Density-matrix bounds for IF⁺ as its bond stretches, (9e, 6o)

The bond length is set to r = 1.6, 1.88, 2.3, 2.7, 3.2, 3.8 and 4.7 Å. At each point H is the Coulomb Hamiltonian of 9 electrons in the 6 natural orbitals of a ²B₂ CASSCF/def2-SVP (core potential on I) solution, with 12 inner orbitals (7 a₁, 1 a₂, 2 b₁, 2 b₂) kept full. The orbitals are instead those of ²A₂ at 3.2, 3.8 and 4.7 Å. This finite model is defined by its integrals in double precision, and its lower bounds say nothing about the continuum.

Orbitals at 1.88 Å (C2v labels; main atomic weights):
1 (b₁): π; F 2p 72%, I 5p 27%
2 (b₁): π*; I 5p 71%, F 2p 28%
3 (b₂): F 2pπ
4 (a₁): σ; F 2p 69%, I 5p 28%
5 (b₂): I 5pπ
6 (a₁): σ*; I 5p 59%, F 2p 26%

E(r) is H's lowest doublet eigenvalue, in millihartree (mEh) from −395.570 hartree. The correlation energy will mean its depth below Φ, the high-spin determinant of these orbitals with most weight in that state (or the lowest, where none has any). How do the lower bounds hold up along this path, and what do they prove about its shape?

Energy bounds are rounded outwards (lower ones down, upper ones up). The gaps and percentages that follow come from the printed numbers, and are rounded up where marked ≤.

⟨H⟩ is linear in the one- and two-electron density matrices (the moments), so its minimum under conditions that every state obeys is a lower bound, here certified in interval arithmetic. The minimizing moments are called the optimum. With annihilators a, occupations n = a†a and their total N, ⟨B†B⟩ ≥ 0 for any linear combination B of monomials aa (D), a†a† (Q) or a†a (G). For aaa (T1) or a†aa (T2), the three-electron terms cancel in ⟨B†B + BB†⟩ ≥ 0. With S_z = S = 1/2, the sum rules are ⟨X(N↑ − 5)⟩ = ⟨X(N↓ − 4)⟩ = ⟨XS₊⟩ = 0 for X = 1 or a†a.

Full CI gives the trial state Ψ, which is numerically exact, so the gaps below are the lower bounds' own slack.
r | state | natural occupations | weight of Φ | correlation energy | E ≤
1.6 Å | ²B₂ | 2.00 2.00 1.99 1.98 1.01 0.02 | 0.99 | 27.7 | 32.500
1.88 Å | ²B₂ | 2.00 2.00 1.99 1.93 1.01 0.07 | 0.96 | 46.7 | −47.042
2.3 Å | ²B₂ | 2.00 2.00 1.98 1.72 1.02 0.28 | 0.84 | 92.9 | −24.623
2.7 Å | ²B₂ | 2.00 2.00 2.00 1.40 1.00 0.61 | 0.64 | 152 | −6.912
3.2 Å | ²A₂ | 2.00 2.00 2.00 1.00 1.00 1.00 | < 0.01 | 71.4 | −6.363
3.8 Å | ²A₂ | 2.00 2.00 2.00 1.00 1.00 1.00 | < 0.01 | 74.6 | −5.538
4.7 Å | ²A₂ | 2.00 2.00 2.00 1.00 1.00 1.00 | < 0.01 | 75.2 | −4.44
At 3.2 Å, 3.8 Å and 4.7 Å, Φ is a poor reference. It may lie well above the Hartree–Fock determinant, which would make the relative gaps there look smaller.

Lower bounds, with each gap as a share of the correlation energy:
r | DQ | DQG | DQG+T1 | DQG+T1+T2
1.6 Å | 2.9 (107%) | 32.304 (0.71%) | 32.424 (0.27%) | 32.499 (≤ 0.0037%)
1.88 Å | −105.5 (125%) | −47.566 (1.1%) | −47.398 (0.76%) | −47.043 (≤ 0.0022%)
2.3 Å | −151.6 (137%) | −25.703 (1.2%) | −25.512 (0.96%) | −24.624 (≤ 0.0011%)
2.7 Å | −198.7 (126%) | −7.510 (0.39%) | −7.443 (0.35%) | −6.913 (≤ 0.00066%)
3.2 Å | −235 (320%) | −6.407 (0.062%) | −6.406 (0.060%) | −6.364 (≤ 0.0015%)
3.8 Å | −262 (344%) | −7.189 (2.2%) | −7.077 (2.1%) | −6.206 (0.90%)
4.7 Å | −287 (376%) | −8.80 (5.8%) | −8.64 (5.6%) | −7.73 (4.4%)
mean seconds | 0.04 | 0.09 | 0.2 | 0.8

Next is the DQG optimum, uncertified. An eigenvalue is the least value of a condition's mean square over B with coefficients of norm 1 (– if above −10⁻⁵). At 2.3 Å, 3.8 Å and 4.7 Å another doublet is so close that the optimum may resemble a mixture of states.
r | DQG gap | largest difference from Ψ's occupations | T1 eigenvalue | T2 eigenvalue | gap closed by T1
1.6 Å | 0.196 | 0.0004 | −0.00025 | −0.00037 | 61%
1.88 Å | 0.524 | 0.0020 | −0.00094 | −0.0015 | 32%
2.3 Å | 1.080 | 0.077 | −0.0055 | −0.011 | 18%
2.7 Å | 0.598 | 0.055 | −0.0081 | −0.014 | 11%
3.2 Å | 0.044 | 0.035 | −0.00067 | −0.0015 | 2.3%
3.8 Å | 1.651 | 0.39 | −0.018 | −0.018 | 6.8%
4.7 Å | 4.36 | 0.48 | −0.025 | −0.025 | 3.7%

At 1.88 Å, Ψ has the leading weights |222210⟩ 0.959, |222012⟩ 0.026, |221121⟩ 0.012 (digits are occupations of that point's natural orbitals, in order). The DQG optimum violates T1, for example on orbitals 2 [π*], 3 [F 2pπ], 4 [σ], 5 [I 5pπ] and 6 [σ*]. Take B₁ = a₆↓a₆↑a₅↓, B₂ = a₅↓a₂↓a₂↑, B₃ = a₆↓a₄↑a₃↓ and B₄ = a₆↑a₄↓a₃↓, with {B₂†, B₃} = {B₂†, B₄} = 0 (braces are anticommutators).
rounded mean of | Ψ | DQG
{B₁†, B₁} = n₅↓n₆↑n₆↓ + (1−n₅↓)(1−n₆↑)(1−n₆↓) = 1 − n₅↓ − n₆↑ − n₆↓ + n₅↓n₆↑ + n₅↓n₆↓ + n₆↑n₆↓ | 0.96053 | 0.95936
{B₂†, B₂} = n₂↑n₂↓n₅↓ + (1−n₂↑)(1−n₂↓)(1−n₅↓) | 0.01441 | 0.01513
{B₃†, B₃} = n₃↓n₄↑n₆↓ + (1−n₃↓)(1−n₄↑)(1−n₆↓) | 0.00755 | 0.00787
{B₄†, B₄} = n₃↓n₄↓n₆↑ + (1−n₃↓)(1−n₄↓)(1−n₆↑) | 0.00576 | 0.00646
{B₁†, B₂} = [n₅↓ + (1−n₅↓)]a†₆↑a†₆↓a₂↓a₂↑ = a†₆↑a†₆↓a₂↓a₂↑ | −0.02099 | −0.02681
{B₁†, B₃} = [n₆↓ + (1−n₆↓)]a†₅↓a†₆↑a₄↑a₃↓ = a†₅↓a†₆↑a₄↑a₃↓ | 0.08125 | 0.08443
{B₁†, B₄} = −[n₆↑ + (1−n₆↑)]a†₅↓a†₆↓a₄↓a₃↓ = −a†₅↓a†₆↓a₄↓a₃↓ | −0.06761 | −0.07279
{B₃†, B₄} = [n₃↓ + (1−n₃↓)]a†₄↑a†₆↓a₆↑a₄↓ = a†₄↑a†₆↓a₆↑a₄↓ | −0.00565 | −0.00598
For B = B₁ + 2B₂ − 7B₃ + 5B₄, the last column gives ⟨B†B + BB†⟩ = 0.95936 + 4×0.01513 + 49×0.00787 + 25×0.00646 − 4×0.02681 − 14×0.08443 − 10×0.07279 + 70×0.00598 = −0.03155, against 0.03006 in Ψ. Alone, this 4×4 block gives E ≥ −47.548, closing 3.4% of the gap.

That optimum also violates T2, for example on orbitals 3 [F 2pπ], 4 [σ], 5 [I 5pπ] and 6 [σ*]. Take B₁ = a†₆↑a₄↓a₃↓ and B₂ = a†₄↑a₅↓a₄↓.
rounded mean of | Ψ | DQG
{B₁†, B₁} = n₃↓n₄↓(1−n₆↑) + (1−n₃↓)(1−n₄↓)n₆↑ = n₆↑ + n₃↓n₄↓ − n₃↓n₆↑ − n₄↓n₆↑ | 0.96048 | 0.95895
{B₂†, B₂} = (1−n₄↑)n₄↓n₅↓ + n₄↑(1−n₄↓)(1−n₅↓) | 0.00689 | 0.00708
{B₁†, B₂} = [n₄↓ + (1−n₄↓)]a†₃↓a†₄↑a₆↑a₅↓ = a†₃↓a†₄↑a₆↑a₅↓ | 0.08125 | 0.08443
In the last column the cross term's size exceeds the Cauchy–Schwarz limit √(0.95895×0.00708) = 0.08240. For B = B₁ − 10B₂, ⟨B†B + BB†⟩ = 0.95895 + 100×0.00708 − 20×0.08443 = −0.02165, against 0.02448 in Ψ. Alone, this 2×2 block gives E ≥ −47.561, closing 1.0% of the gap.

At 4.7 Å, where the DQG gap is largest in mEh, Ψ has the leading weights |222111⟩ 1.00. The DQG optimum violates T1, for example on orbitals 5 [I 5pσ] and 6 [I 5pπ]. For B = a₆↓a₆↑a₅↓, {B†, B} = n₅↓n₆↑n₆↓ + (1−n₅↓)(1−n₆↑)(1−n₆↓) = 1 − n₅↓ − n₆↑ − n₆↓ + n₅↓n₆↑ + n₅↓n₆↓ + n₆↑n₆↓ has the rounded mean 0.000 in Ψ, but −0.025 in that optimum. Alone, this inequality gives E ≥ −8.68, closing 2.8% of the gap.

That optimum also violates T2, for example on orbitals 1, 4 [F 2pπ] and 6 [I 5pπ]. For B = a†₆↑a₄↓a₁↓, {B†, B} = n₁↓n₄↓(1−n₆↑) + (1−n₁↓)(1−n₄↓)n₆↑ = n₆↑ + n₁↓n₄↓ − n₁↓n₆↑ − n₄↓n₆↑ has the rounded mean 0.000 in Ψ, but −0.025 in that optimum. Alone, this inequality gives E ≥ −8.71, closing 2.1% of the gap.

One point's lower bound and another's upper bound enclose E(4.7 Å) − E(1.88 Å), which the trial energies put at 42.602.
conditions | at least | at most | width over that
DQG | −8.80 − (−47.042) = 38.242 | −4.44 − (−47.566) = 43.126 | 11%
DQG+T1 | −8.64 − (−47.042) = 38.402 | −4.44 − (−47.398) = 42.958 | 11%
DQG+T1+T2 | −7.73 − (−47.042) = 39.312 | −4.44 − (−47.043) = 42.603 | 7.7%
DQG proves that 1.88 Å is the lowest of these points in this orbital space, whereas DQ cannot rule out 2.3 Å, 2.7 Å, 3.2 Å, 3.8 Å or 4.7 Å.